SiCl₃ torsion in trichloro(vinyl)silane: the A–E splitting

The SiCl₃ group of trichloro(vinyl)silane (SMILES C=C[Si](Cl)(Cl)Cl) turns about its Si–C bond. In cm⁻¹, on 2π-periodic functions,

H = −1.15 d²/dφ² + V, V = 547(1 − cos 3φ)/2 − 16(1 − cos 6φ)/2.

V was fitted to MP2/def2-TZVP energies along a relaxed scan, and F = 1.15 comes from the reduced moment of inertia; the rounded numbers define H.

H mixes the waves exp(imφ) only within a class of m modulo 3. Let E_A and E_E be the lowest levels for m ≡ 0 and m ≡ 1, and bound δ = E_E − E_A. All claims are about this model, not about experiment.

Bounds, including derived ones, are rounded outwards (lower ones down, upper ones up). Widths, ratios and the difference of two Ritz values come from the printed numbers.

With c = cos 3φ, V = 257.5 − 273.5c + 16c² ≥ 0. The positive function exp(bc) has local energy Hψ/ψ = V + 10.35(bc − b²(1 − c²)). At b = 3.3 that is 144.7885 − 239.345c + 128.7115c², least at c = 0.930, so by Barta's inequality both levels are at least 33.52.

In plane waves the diagonal is 1.15m² + 265.5, and m is coupled to m ± 3 by −136.75 and to m ± 6 by 4. For E_E keep the 7 waves m = −8, −5, −2, 1, 4, 7, 10, whose diagonal entries are 339.1, 294.25, 270.1, 266.65, 283.9, 321.85, 380.5. The lowest eigenvector of this block is about (0.152, 0.351, 0.525, 0.563, 0.438, 0.247, 0.093), and gives E_E ≤ 36.8.

Since V ≥ 0 and E_E ≤ 36.8, on the omitted waves H − E_E is at least the diagonal matrix 1.15m² − 36.8, which is 102.35 at m = −11, 157.55 at m = 13, 188.6 at m = −14 and 257.6 at m = 16, and larger beyond. Eliminating them (a Schur complement) therefore takes at most Σₘ H_am H_mb/(1.15m² − 36.8) from the block, as a matrix in a and b. The corners lose 136.75²/102.35 + 4²/188.6 = 182.80 at m = −8 and 136.75²/157.55 + 4²/257.6 = 118.76 at m = 10; the off-diagonal entries beside them lose −5.34 and −3.47, and the diagonal loses 0.156 at m = −5 and 0.102 at m = 7. With 24.0 subtracted from its diagonal, the lowered block has the positive pivots 132.3, 139.6, 119.7, 94.85, 75.21, 68.80, 5.7. So E_E ≥ 24.0.

Keeping more waves of least |m| in each class gives (fewer than 3 do not bound δ, and are left out):

waves | E_A | E_E | δ | width/final δ | time
3 | ≤ 79.2 | ≤ 80.2 | no bound | – | 2 ms
5 | [−127, 45] | [−387, 46] | [−432, 173] | 1.8×10¹² | 20 ms
7 | [29.45, 36.51] | [24.0, 36.8] | [−13, 8] | 6.1×10¹⁰ | 30 ms
9 | [34.71, 35.10] | [34.56, 35.15] | [−0.54, 0.44] | 2.9×10⁹ | 40 ms
11 | [34.928, 34.947] | [34.923, 34.952] | [−0.024, 0.024] | 1.4×10⁸ | 60 ms
13 | [34.93650, 34.93701] | [34.93632, 34.93725] | [−0.0007, 0.0008] | 4400000 | 90 ms
15 | [34.9366811, 34.9366903] | [34.936677, 34.936698] | [−1.4×10⁻⁵, 1.7×10⁻⁵] | 91000 | 100 ms
17 | [34.93668382, 34.93668394] | [34.93668378, 34.93668405] | [−1.6×10⁻⁷, 2.3×10⁻⁷] | 1100 | 100 ms
19 | [34.93668385489, 34.93668385560] | [34.9366838549, 34.9366838570] | [−0.7×10⁻⁹, 2.2×10⁻⁹] | 8.5 | 200 ms
21 | [34.9366838550446, 34.9366838550473] | [34.9366838553858, 34.9366838553950] | [3.38×10⁻¹⁰, 3.51×10⁻¹⁰] | 0.038 | 200 ms
23 | [34.9366838550451101, 34.9366838550451147] | [34.936683855387563, 34.936683855387585] | [3.42448×10⁻¹⁰, 3.42475×10⁻¹⁰] | 7.9×10⁻⁵ | 300 ms

With 3 waves the omitted floor, 41.4 at |m| = 6, is not above the rounded upper bound 79.2, so E_A has no Schur bound. Barta's bound misses E_A by 1.4, or 4.1×10⁹ times δ, and the Schur bound overtakes it with 9 waves. The two levels' brackets separate with 21 waves. The difference of two Ritz values is no bound: with 19 waves it is 1.4×10⁻⁹. For trichloro(vinyl)silane the splitting is 10.266 to 10.268 Hz, 2.98×10⁻¹⁰ of the free rotor's value 1.15 cm⁻¹.

Changing one thing at a time:

change | waves | E_A | δ | lower end/3.42448×10⁻¹⁰
cos 6φ term dropped | 25 | [36.962, 36.963] | [2.21214×10⁻¹⁰, 2.21227×10⁻¹⁰] | 0.646
coefficient 547 lowered to 460 | 21 | [31.644, 31.645] | [3.441×10⁻⁹, 3.443×10⁻⁹] | 10.0
coefficient 547 raised to 630 | 25 | [37.820, 37.821] | [4.442×10⁻¹¹, 4.443×10⁻¹¹] | 0.130

Without the term in cos 6φ H is Mathieu's operator with q = 547/10.35 ≈ 52.8502. The deep-well formula 62.1·√(2/π)·q^(3/4)·exp(−4√q) gives 2.282×10⁻¹⁰, which is 1.03 times the certified 2.21214×10⁻¹⁰.

Gaps and ratios use the printed bounds unless stated. Intermediate decimals and uncertified values are each rounded from full precision. The final splitting is the row with 23 waves.